Ground state of 4 logarithmic charges on the interval (−2, 3) beside 3 fixed charges

4 classical unit charges move on the interval (−2, 3), with the pair energy −ln|x − x′|. Each also has the energy U(x) = −5 ln|x + 2| − ln|x| − (1/2) ln|x − 3|, from a charge 5 fixed at −2, a charge 1 fixed at 0 and a charge 1/2 fixed at 3. Find the lowest energy E₀, and how many charges lie on each side of 0.

Bounds, including the cost of any other n, are rounded outwards (lower ones down, upper ones up). Gaps come from the printed bounds.

With the order fixed, and the number n of charges left of 0, every term is convex, so the energy lies above its tangent plane and a stationary point is that sector's minimum. Following Stieltjes, let y = Π(x − x_i). The force on x_i from the other mobile charges is y″/(2y′), and must equal U′ = −5/(x + 2) − 1/x − (1/2)/(x − 3). So (x³ − x² − 6x)y″ + (13x² − 30x − 12)y′ vanishes at all 4 zeros of y, and is a multiple of y. The leading power fixes the factor as 64x + λ, with λ still free.

Moving 64xy to the left leaves a tridiagonal eigenvalue problem for λ:
1 ↦ −64x
x ↦ −51x² − 30x − 12
x² ↦ −36x³ − 62x² − 36x
x³ ↦ −19x⁴ − 96x³ − 72x²
x⁴ ↦ −132x⁴ − 120x³
The leading minors of λ minus this matrix, by the three-term recursion, are
λ
λ² + 30λ − 768
λ³ + 92λ² − 744λ − 47616
λ⁴ + 188λ³ + 5496λ² − 196800λ − 2580480
λ⁵ + 320λ⁴ + 28032λ³ + 318912λ² − 26861760λ − 232058880

The last has 5 real roots. Each gives a y with a different n, as isolating its zeros in interval arithmetic shows, so every sector is covered. Σx and E use the unrounded zeros.
λ | Σx | zeros | n | E, at least
−174.983 | −2.262 | −1.117, −0.692, −0.346, −0.107 | 4 | −1.2703
−109.664 | 1.176 | −0.961, −0.492, −0.156, 2.784 | 3 | −14.1909
−53.847 | 4.113 | −0.759, −0.252, 2.262, 2.863 | 2 | −22.6112
−8.362 | 6.507 | −0.486, 1.654, 2.446, 2.894 | 1 | −27.2806
26.857 | 8.361 | 1.031, 1.888, 2.532, 2.909 | 0 | −28.808969
Each sector attains its E, so −28.808969 ≤ E₀ ≤ −28.808968, with n = 0. Any other n costs at least 1.5 more. For n = 0, y ≈ x⁴ − 8.361x³ + 25.20x² − 32.10x + 14.34.

Cluster bounds, for comparison. Averaging over all subsets of m charges, E is 12/(m(m − 1)) times the mean energy of a subset in the weaker field tU, with t = (m − 1)/3. The same equation gives a subset's minimum. The last column is the gap per pair, relative to the unit coupling.
m | t | best positions | minimum | factor | lower bound | gap
2 | 1/3 | 1.322, 2.851 | −5.26877 | 6 | −31.613 | 47%
3 | 2/3 | 1.135, 2.243, 2.89 | −14.85626 | 2 | −29.713 | 15%